Moment hierarchy for a compass-type model on the triangular kagome lattice, K = (1, 1)

Spins 1/2 with Pauli matrices σ = (X, Y, Z) sit on the infinite triangular kagome lattice (a kagome lattice with a small triangle set into each triangle). Its 2D cell has nine sites (A1 to A3, B1 to B6), and B3(0,1) is B3 shifted by (0,1) cells. Each cell's 18 bonds form two symmetry classes:
class 1, K₁ = 1: x-bonds A1–B3(0,1), A1–B6(0,1), A2–B3, A2–B4, A3–B4(1,0), A3–B6(1,0); y-bonds A1–B1, A1–B2, A2–B1, A2–B5, A3–B2, A3–B5 (making a connected net)
class 2, K₂ = 1: x-bonds B1–B2, B1–B5, B2–B5; y-bonds B3–B4, B3–B6, B4–B6 (making triangles)
H = Σ K σᵞᵢσᵞⱼ counts each bond once. Here γ is the bond's own axis. Bound the ground-state energy per site, e.

Bounds and proved ranges are rounded outwards (lower ends down, upper ends up). Gaps and percentages come from the printed numbers.

Let k₁, k₂ be the means of ⟨σᵞσᵞ⟩ over each class. Then e = (4/3)k₁ + (2/3)k₂. A symmetry that permutes the bonds' axes permutes X, Y and Z with them, by a rotation that includes time reversal if the permutation is odd. Squares give a first bound. Products are symmetrized, so that anticommuting strings cancel, and a string outside H is bounded by ±1.
Call A1 site 0 and B3(0,1), B6(0,1), B1, B2 sites 1 to 4, with T₁ = X₀X₁+X₀X₂+Y₀Y₃+Y₀Y₄. For V = 2.8 + T₁,
  0 ≤ V² = 7.84 + 5.6 T₁ + T₁².
On average T₁ = 4k₁ and T₁² ≤ 8, so 22.4 k₁ ≥ −15.84.
Call B1 site 0 and A1, A2, B2, B5 sites 1 to 4, with T₁ = Y₀Y₁+Y₀Y₂ and T₂ = X₀X₃+X₀X₄. For V = 1.6 + 0.6 T₁ + T₂,
  0 ≤ V² = 2.56 + 1.92 T₁ + 3.2 T₂ + 0.36 T₁² + 1.2 T₁T₂ + T₂².
On average T₁ = 2k₁, T₂ = 2k₂, T₁² ≤ 4, T₁T₂ = 0 and T₂² = 2 + 2k₂, so 3.84 k₁ + 8.4 k₂ ≥ −6.
Multiplying by 0.04592 and 5/63 and adding gives e ≥ −1.20357 + R, with the remainder R = −0.00004 k₁ (rounded away from zero). Since k₁ ≤ 1, R ≥ −0.00004. So e ≥ −1.2037.

Any state bounds e from above. These repeat a unit along the given cell vectors, perhaps with commuting or disjoint gates on top, so that interval arithmetic can evaluate them on the infinite lattice.
optimized unit | repeated by | e ≤
nine unentangled spins | (1,0) (0,1) | −0.9428
nine spins with 18 commuting gates exp(−iθSᶻSᶻ), one a bond, in local axes | (1,0) (0,1) | −1.0258
one 15-site and one 12-site cluster | (1,1) (1,−2) | −1.0389
one 15-site and one 12-site cluster joined by one 4-site, three 3-site and one 2-site gate | (1,1) (1,−2) | −1.0432

The matrix ⟨P†Q⟩ over any list of operators is positive semidefinite in every state. A ground state averaged over symmetries keeps its energy, so entries can be equated under translations and 12 point operations, and many vanish or coincide by spin symmetries and time reversal. Optimizing over the remaining entries, or moments, is a semidefinite program, whose dual certificate is verified in interval arithmetic. Lists are centred on A1 and B1, with 1 included, and reach is the sum of an operator's sites' distances from the centre, in bonds. For example, with A1, B3(0,1), B1, B6(0,1) as sites 0 to 3, the matrix's real part includes
P \ Q | X₀ | X₁ | X₃ | iZ₀Y₂
X₀ | 1 | k₁ | k₁ | k₁
X₁ | k₁ | 1 | ⟨X₁X₃⟩ | 0
X₃ | k₁ | ⟨X₁X₃⟩ | 1 | 0
iZ₀Y₂ | k₁ | 0 | 0 | 1

rung | operators added (how many at each centre) | moments | e ≥ | relative gap to −1.0432 | uncertified k₁, k₂ | seconds
1 | X, Y, Z to reach 1 (15+15); H's own bond strings to reach 1 (4+4) | 6 | −1.2031 | 15% | −0.71, −0.39 | <0.1
2 | X, Y, Z to reach 8 (351+339); H's own bond strings to reach 12 (126+117) | 372 | −1.1360 | 8.9% | −0.70, −0.30 | 0.5
3 | other Pauli strings on bonds to reach 8 (432+384) | 766 | −1.1007 | 5.5% | −0.67, −0.31 | 1
4 | products of spins two steps apart to reach 5 (288+252) | 1089 | −1.0910 | 4.6% | −0.67, −0.30 | 2
5 | three-spin products to reach 4 (540+567) | 1369 | −1.0467 | 0.34% | −0.67, −0.23 | 5
6 | H's own bond strings to reach 15 (200+189); other Pauli strings on bonds to reach 13 (1200+1176); products of spins two steps apart to reach 13 (1782+1638); three-spin products to reach 10 (2106+2025) | 4328 | −1.0466 | 0.33% | −0.67, −0.23 | 80
Three-spin products live on connected triples.

Starting from rung 5's −1.0467, each group of operators is either dropped or extended by one shell, and the extensions' gains were used to choose rung 6:
operators | e ≥ if dropped | next reach (how many) | moments | e ≥ if extended
X, Y, Z | −1.0468 | not run | – | –
H's own bond strings | −1.0477 | 13 (150+147) | 1559 | −1.0467
other Pauli strings on bonds | −1.0494 | 9 (560+544) | 1469 | −1.0467
products of spins two steps apart | −1.0470 | 6 (396+369) | 1453 | −1.0466
three-spin products | −1.0910 | 5 (756+621) | 1605 | −1.0467
Dropping three-spin products costs most, 0.0443 or 1266% of that rung's gap. Adding other Pauli strings on bonds gained 0.0353 at first, but only 0.0027 of that is lost by dropping them now.

Rung 6 raises the −1.2037 worked out above to −1.0466, with a separate certificate that isn't printed. So −1.0466 ≤ e ≤ −1.0432, which is 0.1004 to 0.1038 below the unentangled state's −0.9428. Diagonalizing 9 sites with periods (1,0) (0,1) gives an uncertified −1.0444. Minimizing and maximizing a mean under rung 5 and e ≤ −1.0432 bounds it too.
symmetry-averaged mean | rung 6, uncertified | best trial state | proved range
k₁ | −0.668 | −0.668 | −0.682 to −0.651
k₂ | −0.234 | −0.228 | −0.261 to −0.202

At other values of K₂, rung 5 and a state with commuting gates, its repeating unit and angles chosen afresh for each row, give these bounds, beside the rung's uncertified means:
K₂ | e ≥ | e ≤ | relative gap | k₁ | k₂
0.25 | −0.9533 | −0.9495 | 0.40% | −0.70 | −0.11
0.5 | −0.9776 | −0.9674 | 1.1% | −0.69 | −0.17
0.75 | −1.0097 | −0.9935 | 1.6% | −0.68 | −0.21
1.25 | −1.0872 | −1.0625 | 2.3% | −0.66 | −0.25
1.5 | −1.1303 | −1.1027 | 2.5% | −0.65 | −0.26
2 | −1.2219 | −1.1903 | 2.7% | −0.63 | −0.28